Which solvable potential comes closest to a wine-bottle well?

In the continuum in three dimensions, H = −∇² + V(r) (ħ = 1, mass ½), with V(r) = −50(1 + 2r²)e^(−r²). With n radial nodes, bound the levels (n = 0, ℓ = 0), (n = 1, ℓ = 0), (n = 0, ℓ = 2) and (n = 2, ℓ = 0) by pointwise comparison with solvable potentials. Errors, in brackets, are relative to the binding energy.

Bounds are rounded outwards (lower ones down, upper ones up). Errors and the gap come from the printed numbers.

Let U be V plus the centrifugal term. If U − W ≥ c everywhere, min–max puts each level above c plus W's level, and U − W ≤ c puts it below. Each c is proved in interval arithmetic, for rounded parameters. Only some of the forms tried are listed. On each side the last is the best, leaving aside any that barely improves on a simpler one. Errors are measured from the middle of the node count's interval.

For n = 0, ℓ = 0, U = −50(1 + 2r²)e^(−r²), and a validated node count gives −52.99 < E < −52.98.
- The Coulomb form, W = s(s − 1)/r² − b/r, has the level −b²/(2n + 2s)². With s = 1 and b = 2.69: W = −2.69/r and U − W ≥ −56.96, tightest at r ≈ 0.75. Adding −(2.69/2)² ≈ −1.81 gives E ≥ −58.8 (11%).
- The Morse form, W = α²b²(e^(−2α(r − s)) − 2e^(−α(r − s))), has the level −α²(b − n − ½)² if b > n + ½, on the whole line, which only lowers it. With α = 0.61, s = 0.583 and b = 12.8: W = 60.964864[e^(−1.22(r − 0.583)) − 2e^(−0.61(r − 0.583))] and U − W ≥ −0.16, tightest at r ≈ 0, 0.76 and ∞. Adding −(0.61·12.3)² ≈ −56.30 gives E ≥ −56.5 (6.6%).
- From below, the search found no gain from moving s away from 1 in the Coulomb form.
- Kratzer, with s = 9.05 and b = 197: W = 72.8525/r² − 197/r and U − W ≤ 72.62, tightest at r ≈ 0.75 and 1.9. Adding −(197/18.1)² ≈ −118.46 gives E ≤ −45.8 (14%).
- The pseudoharmonic form, W = s(s − 1)/r² + b²r², has the level b(4n + 2s + 1). With s = 2.74 and b = 4.75: W = 4.7676/r² + 22.5625r² and U − W ≤ −81.26, tightest at r ≈ 0.64 and 1.4. Adding 4.75·6.48 ≈ 30.78 gives E ≤ −50.4 (4.9%).
- The trigonometric Rosen–Morse form, W = s(s − 1)α²/sin²(αr) − bα cot(αr), has the level −b²/(2n + 2s)² + α²(n + s)² inside a wall at π/α. With α = 2, s = 2.16 and b = 2.4: W = 10.0224/sin²(2r) − 4.8 cot(2r) and U − W ≤ −69.44, tightest at r ≈ 0.52 and 1.0. Adding 4.32² − (2.4/4.32)² ≈ 18.35 gives E ≤ −51.0 (3.7%).
The gap is 10%. This is how far the two best curves lie from U:
r | 0.23 | 0.45 | 0.71 | 0.97 | 1.2
probability inside r | 2% | 15% | 51% | 85% | 97%
Morse, below | 5.16 | 3.32 | 0.13 | 2.19 | 9.16
trigonometric Rosen–Morse, above | 24.16 | 0.46 | 0.74 | 0.18 | 3.73

For n = 1, ℓ = 0, U = −50(1 + 2r²)e^(−r²), and a validated node count gives −36.94 < E < −36.93.
- Coulomb, with s = 1 and b = 9.87: W = −9.87/r and U − W ≥ −47.82, tightest at r ≈ 0.82. Adding −(9.87/4)² ≈ −6.09 gives E ≥ −54.0 (46%).
- Morse, with α = 0.9, s = 0.443 and b = 9: W = 65.61[e^(−1.8(r − 0.443)) − 2e^(−0.9(r − 0.443))] and U − W ≥ −0.14, tightest at r ≈ 0, 0.91 and ∞. Adding −(0.9·7.5)² ≈ −45.563 gives E ≥ −45.8 (24%).
- The Pöschl–Teller form, W = α²s(s − 1)/sinh²(αr) − α²b(b + 1) sech²(αr), has the level −α²(b − s − 2n)² if b > s + 2n. With α = 0.52, s = 1 and b = 15.8: W = −71.774976 sech²(0.52r) and U − W ≥ −0.2, tightest at r ≈ 0.91 and ∞. Adding −(0.52·12.8)² ≈ −44.302 gives E ≥ −44.6 (21%).
- Oscillator, with s = 1 and b = 3.3: W = 10.89r² and U − W ≤ −49.92, tightest at r ≈ 0 and 1.8. Adding 3.3·7 ≈ 23.10 gives E ≤ −26.8 (27%).
- Pseudoharmonic, with s = 2.04 and b = 4.3: W = 2.1216/r² + 18.49r² and U − W ≤ −71.47, tightest at r ≈ 0.48 and 1.5. Adding 4.3·9.08 ≈ 39.04 gives E ≤ −32.4 (12%).
- Trigonometric Rosen–Morse, with α = 1.8, s = 1.92 and b = 4.76: W = 5.723136/sin²(1.8r) − 8.568 cot(1.8r) and U − W ≤ −59.58, tightest at r ≈ 0.38 and 1.3. Adding 5.256² − (4.76/5.84)² ≈ 26.96 gives E ≤ −32.6 (12%).

For n = 0, ℓ = 2, U = −50(1 + 2r²)e^(−r²) + 6/r², and a validated node count gives −41.149 < E < −41.148.
- Coulomb, with s = 3 and b = 19.8: W = 6/r² − 19.8/r and U − W ≥ −36.28, tightest at r ≈ 0.90. Adding −(19.8/6)² ≈ −10.89 gives E ≥ −47.2 (15%).
- Pöschl–Teller, with α = 0.53, s = 3 and b = 15.5: W = 1.6854/sinh²(0.53r) − 71.840175 sech²(0.53r) and U − W ≥ −0.08, tightest at r ≈ 0.92 and ∞. Adding −(0.53·12.5)² ≈ −43.89 gives E ≥ −44.0 (6.9%).
- Morse, with α = 1.4, s = 0.827 and b = 4.99: W = 48.804196[e^(−2.8(r − 0.827)) − 2e^(−1.4(r − 0.827))] and U − W ≥ −2.67, tightest at r ≈ 0.42 and 0.97. Adding −(1.4·4.49)² ≈ −39.51 gives E ≥ −42.2 (2.6%).
- Kratzer, with s = 10.6 and b = 238: W = 101.76/r² − 238/r and U − W ≤ 88.11, tightest at r ≈ 0.86 and 1.7. Adding −(238/21.2)² ≈ −126.03 gives E ≤ −37.9 (7.9%).
- Trigonometric Rosen–Morse, with α = 1.4, s = 4.69 and b = 19.7: W = 33.919956/sin²(1.4r) − 27.58 cot(1.4r) and U − W ≤ −79.08, tightest at r ≈ 0.71 and 1.2. Adding 6.566² − (19.7/9.38)² ≈ 38.701 gives E ≤ −40.37 (1.9%).
- Pseudoharmonic, with s = 4.11 and b = 5: W = 12.7821/r² + 25r² and U − W ≤ −86.635, tightest at r ≈ 0.75 and 1.3. Adding 5·9.22 ≈ 46.100 gives E ≤ −40.53 (1.5%).

For n = 2, ℓ = 0, U = −50(1 + 2r²)e^(−r²), and a validated node count gives −20.54 < E < −20.53.
- Morse, with α = 1.2, s = 0.385 and b = 7.28: W = 76.317696[e^(−2.4(r − 0.385)) − 2e^(−1.2(r − 0.385))] and U − W ≥ −0.02, tightest at r ≈ 0, 1.1 and ∞. Adding −(1.2·4.78)² ≈ −32.90 gives E ≥ −33.0 (61%).
- Pöschl–Teller, with α = 0.65, s = 1 and b = 13.4: W = −81.5256 sech²(0.65r) and U − W ≥ −0.38, tightest at r ≈ 1.0 and ∞. Adding −(0.65·8.4)² ≈ −29.81 gives E ≥ −30.2 (47%).
- Trigonometric Rosen–Morse, with α = 1.5, s = 1.98 and b = 9.44: W = 4.3659/sin²(1.5r) − 14.16 cot(1.5r) and U − W ≤ −47.61, tightest at r ≈ 0.31 and 1.5. Adding 5.97² − (9.44/7.96)² ≈ 34.23 gives E ≤ −13.3 (35%).
- Oscillator, with s = 1 and b = 3.3: W = 10.89r² and U − W ≤ −49.92, tightest at r ≈ 0 and 1.8. Adding 3.3·11 ≈ 36.30 gives E ≤ −13.6 (34%).
- Pseudoharmonic, with s = 1.41 and b = 3.84: W = 0.5781/r² + 14.7456r² and U − W ≤ −61.52, tightest at r ≈ 0.33 and 1.6. Adding 3.84·11.82 ≈ 45.39 gives E ≤ −16.1 (22%).

By these comparisons, the step from (n = 0, ℓ = 2) up to (n = 1, ℓ = 0) is between −5 and 10, which leaves their order open.